# Anderson's bound from overlapping clusters, with boundary terms: the out-of-plane π electrons of the cation FC=C1[CH+]O1 with its C4–O bond stretched to 1.90 Å

The cation C₃H₂FO⁺ (SMILES FC=C1[CH+]O1, with its heavy atoms numbered from the left), with its C4–O bond stretched from 1.25 to 1.90 Å. Bond lengths in Å: C2–C3 1.42; C3–C4 1.35. We keep 6 electrons in 5 atom-centred combinations of RHF/6-31G* orbitals, and freeze the other 30. They are 1 = p(F), 2 = p(C2), 3 = p(C3), 4 = p(C4), 5 = p(O). Only the Coulomb integrals (pp|qq) are kept, and the mean field of the others is included in h. Off-diagonal elements of h that are smaller than 30 millihartree are dropped.

H = Σ h_pq E_pq + ½ Σ (pq|rs) (E_pq E_rs − δ_qr E_ps), where E_pq = a†_p↑ a_q↑ + a†_p↓ a_q↓. It is defined by these rounded integrals, in units of 5 millihartree, with h_pq = h_qp and (pq|rs) = (qp|rs) = (rs|pq). Any others are zero.
h11 = −522, h22 = −405, h33 = −441, h44 = −353, h55 = −488, h12 = −28, h23 = −27, h34 = −28, h35 = −30
(11|11) = 187, (11|22) = 74, (11|33) = 44, (11|44) = 29, (11|55) = 35, (22|22) = 128, (22|33) = 66, (22|44) = 40, (22|55) = 41, (33|33) = 132, (33|44) = 67, (33|55) = 72, (44|44) = 125, (44|55) = 52, (55|55) = 161

Proved bounds are rounded outwards, and the gaps between them come from the printed numbers. Means, estimates and other approximate numbers below are rounded one at a time, so a list of them can miss its exact total in the last digit, and one that shows as zero may just be small. The bounds and gains that are used to compare choices come from unrounded coefficients, so a proof with rounded ones can differ from them. Choices that are combined are tuned again together, so their gains do not simply add.

The aim is to bound the lowest energy E of 6 electrons from below. If H is a sum of terms H_c on small clusters, and each has the lowest level e_c, then every H_c − e_c is a sum of squares, and E ≥ Σ e_c. Let z1 = E_11 − 1 be the excess of electrons in orbital 1, S1 its spin, T12 = E_12 + E_21 a hop and P12 = (E_12² + E_21²)/2 a pair hop, and so on.

## A trial state

For an upper bound use a Gutzwiller state ψ. Start from the determinant with these molecular orbitals, given as unnormalized combinations of orbitals 1 to 5:
two electrons in each of (50, 11, −1, −5, 0), (0, −2, 7, −7, 50) and (1, 25, 38, 50, 3)
Expand it in occupations of the original orbitals, and multiply each term by g_p for every doubly occupied p, with g = (0.7, 0.7, 0.9, 0.35, 0.6).
Summing exactly over its determinants gives ⟨z⟩ ≈ (0.84, −0.50, −0.06, −0.14, 0.86) and E ≤ −1950.32.

## Making H short-ranged

Choose a few clusters so that every hop and exchange integral lies in one, preferring those whose couplings are strong and share an orbital: A = {1, 2, 3}, B = {2, 3, 4}, C = {2, 3, 5} and D = {3, 4, 5}. We allow at most four clusters of three orbitals, and stop sooner if an extra one would add little in that respect.
In terms of the z, H has the constant −1689, the linear terms −246.5 z1 − 120 z2 − 126 z3 − 102.5 z4 − 207.5 z5, and the repulsion ½ Σ J_pq z_p z_q, with J_pq = (pp|qq). The repulsion reaches beyond the clusters, so split it into a part that fits inside them and a long-ranged part W(z) that is a sum of squares when the charges add up to zero. The more is kept inside, the less is lost with W. Tuned numerically for clusters that share each term equally, and rounded, the part inside is
48.2 z1² + 30.7 z2² + 16.5 z3² + 43.1 z4² + 54.5 z5² + 1.4 z1 z2 − 0.1 z1 z3 + 5.3 z2 z3 − 5.2 z2 z5 − 0.5 z3 z4 − 2.2 z3 z5 + 6.7 z4 z5
Exact elimination shows that the rest, W, is nonnegative for charges that add up to zero. So W(z − m) ≥ 0 for m = (0.8, −0.5, −0.1, −0.1, 0.9), which is near ⟨z⟩ and has the same sum as z. Dropping that square leaves W(z) − W(z − m), which has at most a constant and terms that are linear in z. Since Σ z = 1, we can also take a tuned chemical potential μ = −85.7 from every linear term and put it in the constant, which matters because the number of electrons in a cluster is not fixed. Then
H ≥ −1798.243 − 100.43 z1 + 21.99 z2 + 14.76 z3 + 16.54 z4 − 82.05 z5 + 48.2 z1² + 30.7 z2² + 16.5 z3² + 43.1 z4² + 54.5 z5² + 1.4 z1 z2 − 0.1 z1 z3 + 5.3 z2 z3 − 5.2 z2 z5 − 0.5 z3 z4 − 2.2 z3 z5 + 6.7 z4 z5 − 28 T12 − 27 T23 − 28 T34 − 30 T35

## Equal shares

Divide each term about equally among the clusters that contain it:
HA = −100.43 z1 + 7.3 z2 + 3.7 z3 + 48.2 z1² + 10.2 z2² + 4.1 z3² + 1.4 z1 z2 − 28 T12 − 0.1 z1 z3 + 1.8 z2 z3 − 9 T23
HB = 7.3 z2 + 3.7 z3 + 8.3 z4 + 10.2 z2² + 4.1 z3² + 21.6 z4² + 1.8 z2 z3 − 9 T23 − 0.3 z3 z4 − 14 T34
HC = 7.39 z2 + 3.7 z3 − 41 z5 + 10.3 z2² + 4.1 z3² + 27.3 z5² + 1.7 z2 z3 − 9 T23 − 5.2 z2 z5 − 1.1 z3 z5 − 15 T35
HD = 3.66 z3 + 8.24 z4 − 41.05 z5 + 4.2 z3² + 21.5 z4² + 27.2 z5² − 0.2 z3 z4 − 14 T34 − 1.1 z3 z5 − 15 T35 + 6.7 z4 z5

| cluster | lowest level, rounded down, with its three best numbers of electrons |
| --- | --- |
| A | −72.54 with 2 (singlet); −78.42 with 3 (doublet); −78.45 with 4 (singlet) |
| B | −22.35 with 2 (singlet); −22.35 with 3 (doublet); −9.1 with 4 (singlet) |
| C | −25.27 with 2 (singlet); −33.92 with 3 (doublet); −33.45 with 4 (singlet) |
| D | −24.4 with 2 (singlet); −37.86 with 3 (doublet); −37.92 with 4 (singlet) |

So E ≥ −1798.243 − 78.45 − 22.35 − 33.92 − 37.92 = −1970.883.

## Where the clusters disagree

The bound can be low because we dropped a square, or because the separate ground states of the clusters fail to fit together into one state of all the electrons. To fit, they must at least agree about the orbitals that they share. We compare seven types of operator on those orbitals: charges, squared charges, products of charges, hops, spin couplings, pair hops and hops times charges, by which we mean (z_p + z_q) T_pq. Here are the means in those ground states, for up to three operators of each type, on which they differ most.

| operator | in each cluster | in ψ |
| --- | --- | --- |
| z2 | −0.32 in A, −0.62 in B, −0.16 in C | −0.50 |
| z3 | 0.49 in A, −0.14 in B, −0.42 in C, 0.17 in D | −0.06 |
| z5 | 0.58 in C, 0.88 in D | 0.86 |
| z2² | 0.49 in A, 0.64 in B, 0.18 in C | 0.57 |
| z3² | 0.56 in A, 0.44 in B, 0.55 in C, 0.36 in D | 0.40 |
| z5² | 0.61 in C, 0.88 in D | 0.87 |
| z2 z3 | −0.44 in A, −0.11 in B, −0.06 in C | −0.11 |
| T23 | 1.60 in A, 1.12 in B, 0.83 in C | 0.99 |
| S2·S3 | −0.30 in A, −0.10 in B, −0.06 in C | −0.08 |
| P23 | 0.23 in A, 0.07 in B, 0.05 in C | 0.07 |
| (z2 + z3) T23 | 0.15 in A, −0.63 in B, −0.47 in C | −0.44 |
| z3 z4 | −0.20 in B, −0.26 in D | −0.15 |
| T34 | 1.49 in B, 1.69 in D | 1.34 |
| S3·S4 | −0.32 in B, −0.46 in D | −0.33 |
| P34 | 0.18 in B, 0.25 in D | 0.14 |
| (z3 + z4) T34 | −0.35 in B, 0.10 in D | −0.18 |
| z3 z5 | −0.49 in C, 0.08 in D | −0.13 |
| T35 | 1.44 in C, 0.64 in D | 0.75 |
| S3·S5 | −0.23 in C, −0.02 in D | −0.05 |
| P35 | 0.15 in C, 0.02 in D | 0.03 |
| (z3 + z5) T35 | 0.15 in C, 0.48 in D | 0.38 |

Adding x times an operator to one cluster and taking it from another leaves the sum unchanged. To first order it raises the bound by x times the difference of the means, so it should be added where its mean is larger. But that holds only until another level of a cluster becomes its lowest, which can be almost at once, as tuning μ tends to leave two levels nearly tied. So the means are only a guide. Even operators that aren't in H can be moved.

Here is the bound when some types of operator may be moved in the best way, with μ and the split of the repulsion tuned again each time (computed, not proved). With exactly equal shares it is about −1970.72, and all the types together would give about −1956.81. To find which of them matter, add them one at a time, best first. Stop at four, or once all the rest would gain less than 1 millihartree or 8% of the remaining gap to the upper bound. Besides rounding, two things can make a proof fall short of these bounds: its tuning favours small coefficients, and leaves W a safety margin.

Alone: charges, −1960.91; squared charges, −1967.29; products of charges, −1969.49; hops, −1969.95; spin couplings, −1969.96; pair hops, −1970.38; hops times charges, −1969.74. Take the charges.

Adding next: squared charges, −1959.07; products of charges, −1960.57; hops, −1960.50; spin couplings, −1960.55; pair hops, −1960.80; hops times charges, −1960.52. Take the squared charges.

Adding next: products of charges, −1958.99; hops, −1958.27; spin couplings, −1958.89; pair hops, −1957.91; hops times charges, −1958.80. Take the pair hops.

Adding next: products of charges, −1957.88; hops, −1957.72; spin couplings, −1957.62; hops times charges, −1957.61. Take the hops times charges.

## A second bound

Tuned again for that choice, and rounded, the part inside is
92.5 z1² + 53.8 z2² − 5.8 z3² + 34.4 z4² + 46.4 z5² + 62.9 z1 z2 − 28.7 z1 z3 − 15.9 z2 z3 + 1.8 z2 z4 − 3.2 z2 z5 − 32.8 z3 z4 − 33.8 z3 z5 − 10.1 z4 z5
Exact elimination shows that the new W is also nonnegative for charges that add up to zero. With the same m, and μ = −82,
H ≥ −1787.436 − 147.12 z1 − 11.55 z2 + 44.09 z3 + 23.89 z4 − 75.01 z5 + 92.5 z1² + 53.8 z2² − 5.8 z3² + 34.4 z4² + 46.4 z5² + 62.9 z1 z2 − 28.7 z1 z3 − 15.9 z2 z3 + 1.8 z2 z4 − 3.2 z2 z5 − 32.8 z3 z4 − 33.8 z3 z5 − 10.1 z4 z5 − 28 T12 − 27 T23 − 28 T34 − 30 T35

Letting the charges, squared charges, pair hops and hops times charges move, and rounding, gives
HA = −147.12 z1 − 20.3 z2 + 25.2 z3 + 92.5 z1² + 53.7 z2² + 3.2 z3² + 62.9 z1 z2 − 28 T12 − 28.7 z1 z3 − 5.3 z2 z3 − 9 T23 − 21.4 P23 + 3.5(z2 + z3) T23
HB = 5.7 z2 + 3 z3 + 9.6 z4 + 3.1 z2² − 6.8 z3² + 19.1 z4² − 5.3 z2 z3 − 9 T23 + 8.6 P23 − 5.1(z2 + z3) T23 + 1.8 z2 z4 − 16.4 z3 z4 − 14 T34 + 1.8 P34 − 3(z3 + z4) T34
HC = 3.05 z2 + 7.3 z3 − 40 z5 − 3 z2² + 0.3 z3² + 23.2 z5² − 5.3 z2 z3 − 9 T23 + 12.8 P23 + 1.6(z2 + z3) T23 − 3.2 z2 z5 − 16.9 z3 z5 − 15 T35 + 0.1 P35 − 0.2(z3 + z5) T35
HD = 8.59 z3 + 14.29 z4 − 35.01 z5 − 2.5 z3² + 15.3 z4² + 23.2 z5² − 16.4 z3 z4 − 14 T34 − 1.8 P34 + 3(z3 + z4) T34 − 16.9 z3 z5 − 15 T35 − 0.1 P35 + 0.2(z3 + z5) T35 − 10.1 z4 z5

| cluster | lowest level, rounded down, with its three best numbers of electrons |
| --- | --- |
| A | −75.97 with 2 (singlet); −75.99 with 3 (doublet); −76.04 with 4 (singlet) |
| B | −22.8 with 0 (singlet); −22.79 with 2 (singlet); −22.78 with 4 (singlet) |
| C | −35.91 with 2 (singlet); −35.96 with 3 (doublet); −35.95 with 4 (singlet) |
| D | −35.55 with 2 (singlet); −35.55 with 3 (doublet); −35.51 with 4 (singlet) |

So E ≥ −1787.436 − 76.04 − 22.8 − 35.96 − 35.55 = −1957.786.

The lower bound is at most 7.47 below the upper bound. Evaluating each nonnegative part in ψ shows where that slack lies.

| part | slack |
| --- | --- |
| the dropped square W(z − m) | 0.06 |
| cluster A, above its lowest level | 2.05 |
| cluster B, above its lowest level | 1.73 |
| cluster C, above its lowest level | 2.11 |
| cluster D, above its lowest level | 1.51 |
| rounding of the total and of the rows above | 0.01 |

## Result

So, rounding outwards, −1957.79 ≤ E ≤ −1950.32 is proved for this Hamiltonian. The window is 7.47 wide (about 37 millihartree). Diagonalizing in floating point gives E ≈ −1951.26, which isn't part of the proof.

# The same method for 3 electrons in 7 orbitals of the radical [BeH][Ca]

The radical BeCaH (SMILES [BeH][Ca]). It lies in the xy plane. Bond lengths in Å: Be–Ca 2.52. We keep 3 electrons in 7 atom-centred combinations of ROHF/def2-SVP orbitals of the doublet, and freeze the other 22. They are 1 = sp(Be→Ca), 2 = sp(Ca→Be), 3 = sp(Ca), 4 = pz(Ca), 5 = p(Ca), 6 = p(Be), 7 = pz(Be). Only the Coulomb integrals (pp|qq) and the larger exchange integrals (pq|pq) are kept, and the mean field of the others is included in h. Off-diagonal elements of h that are smaller than 40 millihartree are dropped.

H = Σ h_pq E_pq + ½ Σ (pq|rs) (E_pq E_rs − δ_qr E_ps), where E_pq = a†_p↑ a_q↑ + a†_p↓ a_q↓. It is defined by these rounded integrals, in units of 10 millihartree, with h_pq = h_qp and (pq|rs) = (qp|rs) = (rs|pq). Any others are zero.
h11 = −74, h22 = −52, h33 = −50, h44 = −47, h55 = −45, h66 = −58, h77 = −58, h12 = −11, h23 = −5, h47 = −6
(11|11) = 43, (11|22) = 23, (11|33) = 15, (11|44) = 18, (11|55) = 18, (11|66) = 34, (11|77) = 35, (22|22) = 24, (22|33) = 17, (22|44) = 21, (22|55) = 20, (22|66) = 19, (22|77) = 20, (33|33) = 26, (33|44) = 21, (33|55) = 21, (33|66) = 12, (33|77) = 13, (44|44) = 24, (44|55) = 21, (44|66) = 15, (44|77) = 17, (55|55) = 23, (55|66) = 16, (55|77) = 16, (66|66) = 39, (66|77) = 34, (77|77) = 38
(16|16) = 5, (17|17) = 5, (24|24) = 4, (25|25) = 3, (34|34) = 3, (35|35) = 3

The aim is to bound the lowest energy E of 3 electrons from below.

## A trial state

For an upper bound use a Gutzwiller state ψ. Start from the determinant with these molecular orbitals, given as unnormalized combinations of orbitals 1 to 7:
two electrons in (10, 5, 3, 0, 0, 0, 0)
one up electron in (−3, 1, 10, 0, 0, 0, 0)
Expand it in occupations of the original orbitals, and multiply each term by g_p for every doubly occupied p, with g = (0.6, 1, 0.5, 1, 1, 1, 1).
Summing exactly over its determinants gives ⟨z⟩ ≈ (0.36, −0.36, −0.01, −1.00, −1.00, −1.00, −1.00) and E ≤ −142.49.

## Making H short-ranged

Choose a few clusters so that every hop and exchange integral lies in one, preferring those whose couplings are strong and share an orbital: A = {1, 2, 3}, B = {1, 2, 6}, C = {1, 4, 7}, D = {2, 3, 4} and F = {2, 3, 5}. We allow at most five clusters of three orbitals, and stop sooner if an extra one would add little in that respect.
In terms of the z, H has the constant 30.5, the linear terms 85.5 z1 + 76.5 z2 + 59 z3 + 74.5 z4 + 75.5 z5 + 89 z6 + 93.5 z7, and the repulsion ½ Σ J_pq z_p z_q, with J_pq = (pp|qq) − ½ (pq|pq) for p ≠ q and J_pp = (pp|pp). An exchange integral also contributes (pq|pq)(P_pq − 2 S_p·S_q). The repulsion reaches beyond the clusters, so split it into a part that fits inside them and a long-ranged part W(z) that is a sum of squares when the charges add up to zero. Tuned numerically for clusters that share each term equally, and rounded, the part inside is
3 z1² + 2.1 z2² + 3.6 z3² + 0.9 z4² − 2 z5² − z6² + 4.2 z7² − 2.5 z1 z2 − 2.4 z1 z3 − 2.3 z1 z4 − 5.3 z1 z6 + 0.5 z1 z7 + 0.4 z2 z3 + 0.5 z2 z4 + 1.3 z2 z5 − 3.1 z2 z6 − 0.6 z3 z4 − 0.9 z3 z5 + 0.8 z4 z7
Exact elimination shows that the rest, W, is nonnegative for charges that add up to zero. So W(z − m) ≥ 0 for m = (0.4, −0.4, 0, −1, −1, −1, −1), which is near ⟨z⟩ and has the same sum as z. Dropping that square leaves W(z) − W(z − m), which has at most a constant and terms that are linear in z. Since Σ z = −4, we can also take a tuned chemical potential μ = −12 from every linear term and put it in the constant, which matters because the number of electrons in a cluster is not fixed. Then
H ≥ −88.344 − 5 z1 + 12.98 z2 + 5.82 z3 + 12.82 z4 + 7.82 z5 + 0.88 z6 + 14.5 z7 + 3 z1² + 2.1 z2² + 3.6 z3² + 0.9 z4² − 2 z5² − z6² + 4.2 z7² − 2.5 z1 z2 − 2.4 z1 z3 − 2.3 z1 z4 − 5.3 z1 z6 + 0.5 z1 z7 + 0.4 z2 z3 + 0.5 z2 z4 + 1.3 z2 z5 − 3.1 z2 z6 − 0.6 z3 z4 − 0.9 z3 z5 + 0.8 z4 z7 − 11 T12 − 10 S1·S6 + 5 P16 − 10 S1·S7 + 5 P17 − 5 T23 − 8 S2·S4 + 4 P24 − 6 S2·S5 + 3 P25 − 6 S3·S4 + 3 P34 − 6 S3·S5 + 3 P35 − 6 T47

## Equal shares

Divide each term about equally among the clusters that contain it:
HA = −1.7 z1 + 3.2 z2 + 1.9 z3 + z1² + 0.5 z2² + 1.2 z3² − 1.3 z1 z2 − 5.5 T12 − 2.4 z1 z3 + 0.1 z2 z3 − 1.7 T23
HB = −1.7 z1 + 3.2 z2 + 0.88 z6 + z1² + 0.5 z2² − z6² − 1.2 z1 z2 − 5.5 T12 − 5.3 z1 z6 − 10 S1·S6 + 5 P16 − 3.1 z2 z6
HC = −1.6 z1 + 6.4 z4 + 14.5 z7 + z1² + 0.5 z4² + 4.2 z7² − 2.3 z1 z4 + 0.5 z1 z7 − 10 S1·S7 + 5 P17 + 0.8 z4 z7 − 6 T47
HD = 3.2 z2 + 1.9 z3 + 6.42 z4 + 0.5 z2² + 1.2 z3² + 0.4 z4² + 0.1 z2 z3 − 1.7 T23 + 0.5 z2 z4 − 8 S2·S4 + 4 P24 − 0.6 z3 z4 − 6 S3·S4 + 3 P34
HF = 3.38 z2 + 2.02 z3 + 7.82 z5 + 0.6 z2² + 1.2 z3² − 2 z5² + 0.2 z2 z3 − 1.6 T23 + 1.3 z2 z5 − 6 S2·S5 + 3 P25 − 0.9 z3 z5 − 6 S3·S5 + 3 P35

| cluster | lowest level, rounded down, with its three best numbers of electrons |
| --- | --- |
| A | −11.1 with 2 (singlet); −10.92 with 3 (doublet); −9.36 with 4 (singlet) |
| B | −11.81 with 1 (doublet); −12.32 with 2 (singlet); −11.64 with 4 (singlet) |
| C | −15.4 with 1 (doublet); −15.43 with 2 (triplet); −15.35 with 3 (doublet) |
| D | −9.42 with 0 (singlet); −9.53 with 1 (doublet); −9.56 with 2 (singlet) |
| F | −12.82 with 0 (singlet); −13.03 with 1 (doublet); −12.91 with 2 (singlet) |

So E ≥ −88.344 − 11.1 − 12.32 − 15.43 − 9.56 − 13.03 = −149.784.

## Where the clusters disagree

The bound can be low because we dropped a square, or because the separate ground states of the clusters fail to fit together into one state of all the electrons. Here are the means in those ground states, for up to three operators of each type, on which they differ most.

| operator | in each cluster | in ψ |
| --- | --- | --- |
| z2 | −0.18 in A, −0.26 in B, −0.06 in D, −0.46 in F | −0.36 |
| z3 | −0.90 in A, −0.08 in D, −0.54 in F | −0.01 |
| z4 | −0.42 in C, −0.86 in D | −1.00 |
| z1² | 0.43 in A, 0.50 in B, 0.00 in C | 0.47 |
| z3² | 0.90 in A, 0.55 in D, 0.54 in F | 0.06 |
| z4² | 0.42 in C, 1.00 in D | 1.00 |
| z1 z2 | −0.40 in A, −0.46 in B | −0.45 |
| P12 | 0.39 in A, 0.42 in B | 0.29 |
| (z1 + z2) T12 | −0.09 in A, 0.00 in B | 0.01 |
| z2 z3 | 0.11 in A, −0.42 in D, 0.00 in F | −0.04 |
| T23 | 0.56 in A, 1.86 in D, 1.00 in F | 0.55 |
| S2·S3 | −0.02 in A, −0.34 in D, 0.00 in F | −0.06 |
| P23 | 0.02 in A, 0.48 in D, 0.00 in F | 0.04 |
| (z2 + z3) T23 | −0.36 in A, 0.00 in D, −1.00 in F | −0.15 |

Here is the bound when some types of operator may be moved in the best way, with μ and the split of the repulsion tuned again each time (computed, not proved). With exactly equal shares it is about −149.60, and all the types together would give about −145.36.

Alone: charges, −148.75; squared charges, −148.99; products of charges, −148.96; hops, −148.07; spin couplings, −149.06; pair hops, −149.02; hops times charges, −149.49. Take the hops.

Adding next: charges, −146.89; squared charges, −146.72; products of charges, −147.87; spin couplings, −148.03; pair hops, −147.91; hops times charges, −147.99. Take the squared charges.

Adding next: charges, −146.07; products of charges, −146.65; spin couplings, −146.43; pair hops, −146.54; hops times charges, −146.72. Take the charges.

Adding next: products of charges, −145.67; spin couplings, −145.94; pair hops, −145.99; hops times charges, −145.95. Take the products of charges.

## A second bound

Tuned again for that choice, and rounded, the part inside is
4.9 z1² + 4 z2² + 7.7 z3² + 1.1 z4² − 0.2 z5² + 0.1 z6² + 3.5 z7² + 0.7 z1 z2 − 0.8 z1 z3 − 1.4 z1 z4 − 2.3 z1 z6 + 0.8 z1 z7 + 4.7 z2 z3 + 2 z2 z4 + 2.6 z2 z5 − 1.2 z2 z6 + 3.5 z3 z4 + 4.4 z3 z5 + 0.6 z4 z7
Exact elimination shows that the new W is also nonnegative for charges that add up to zero. With the same m, and μ = −12,
H ≥ −85.848 − 1.04 z1 + 17.92 z2 + 16.3 z3 + 13.26 z4 + 11.94 z5 + 2.64 z6 + 12.78 z7 + 4.9 z1² + 4 z2² + 7.7 z3² + 1.1 z4² − 0.2 z5² + 0.1 z6² + 3.5 z7² + 0.7 z1 z2 − 0.8 z1 z3 − 1.4 z1 z4 − 2.3 z1 z6 + 0.8 z1 z7 + 4.7 z2 z3 + 2 z2 z4 + 2.6 z2 z5 − 1.2 z2 z6 + 3.5 z3 z4 + 4.4 z3 z5 + 0.6 z4 z7 − 11 T12 − 10 S1·S6 + 5 P16 − 10 S1·S7 + 5 P17 − 5 T23 − 8 S2·S4 + 4 P24 − 6 S2·S5 + 3 P25 − 6 S3·S4 + 3 P34 − 6 S3·S5 + 3 P35 − 6 T47

Letting the hops, squared charges, charges and products of charges move, and rounding, gives
HA = −0.8 z1 + 11.4 z2 + 5.1 z3 + 2 z1² + 0.8 z2² + 4.4 z3² − 1.4 z1 z2 − 11 T12 − 0.8 z1 z3 + 4.7 z2 z3 − 5 T23
HB = −0.6 z1 − 0.3 z2 + 2.64 z6 + 2.1 z1² + 0.9 z2² + 0.1 z6² + 2.1 z1 z2 − 2.3 z1 z6 − 10 S1·S6 + 5 P16 − 1.2 z2 z6
HC = 0.36 z1 + 4.1 z4 + 12.78 z7 + 0.8 z1² − 2.6 z4² + 3.5 z7² − 1.4 z1 z4 + 0.8 z1 z7 − 10 S1·S7 + 5 P17 + 0.6 z4 z7 − 6 T47
HD = 3.5 z2 + 5.6 z3 + 9.16 z4 + 1.5 z2² + 2.1 z3² + 3.7 z4² + 2 z2 z4 − 8 S2·S4 + 4 P24 + 3.5 z3 z4 − 6 S3·S4 + 3 P34
HF = 3.32 z2 + 5.6 z3 + 11.94 z5 + 0.8 z2² + 1.2 z3² − 0.2 z5² + 2.6 z2 z5 − 6 S2·S5 + 3 P25 + 4.4 z3 z5 − 6 S3·S5 + 3 P35

| cluster | lowest level, rounded down, with its three best numbers of electrons |
| --- | --- |
| A | −24.42 with 2 (singlet); −24.44 with 3 (doublet); −19.18 with 4 (singlet) |
| B | −2.54 with 1 (doublet); −2.54 with 2 (singlet); −2.5 with 3 (doublet) |
| C | −15.54 with 0 (singlet); −15.38 with 1 (doublet); −15.41 with 2 (singlet) |
| D | −5.46 with 0 (singlet); −5.5 with 1 (doublet); −5.51 with 2 (singlet) |
| F | −12.06 with 0 (singlet); −12.14 with 1 (doublet); −12.14 with 2 (singlet) |

So E ≥ −85.848 − 24.44 − 2.54 − 15.54 − 5.51 − 12.14 = −146.018.

The lower bound is at most 3.53 below the upper bound.

| part | slack |
| --- | --- |
| the dropped square W(z − m) | 0.92 |
| cluster A, above its lowest level | 0.35 |
| cluster B, above its lowest level | 0.79 |
| cluster C, above its lowest level | 0.89 |
| cluster D, above its lowest level | 0.37 |
| cluster F, above its lowest level | 0.20 |
| rounding of the total and of the rows above | 0.01 |

## Result

So, rounding outwards, −146.02 ≤ E ≤ −142.49 is proved for this Hamiltonian. The window is 3.53 wide (about 35 millihartree). Diagonalizing in floating point gives E ≈ −143.19, which isn't part of the proof.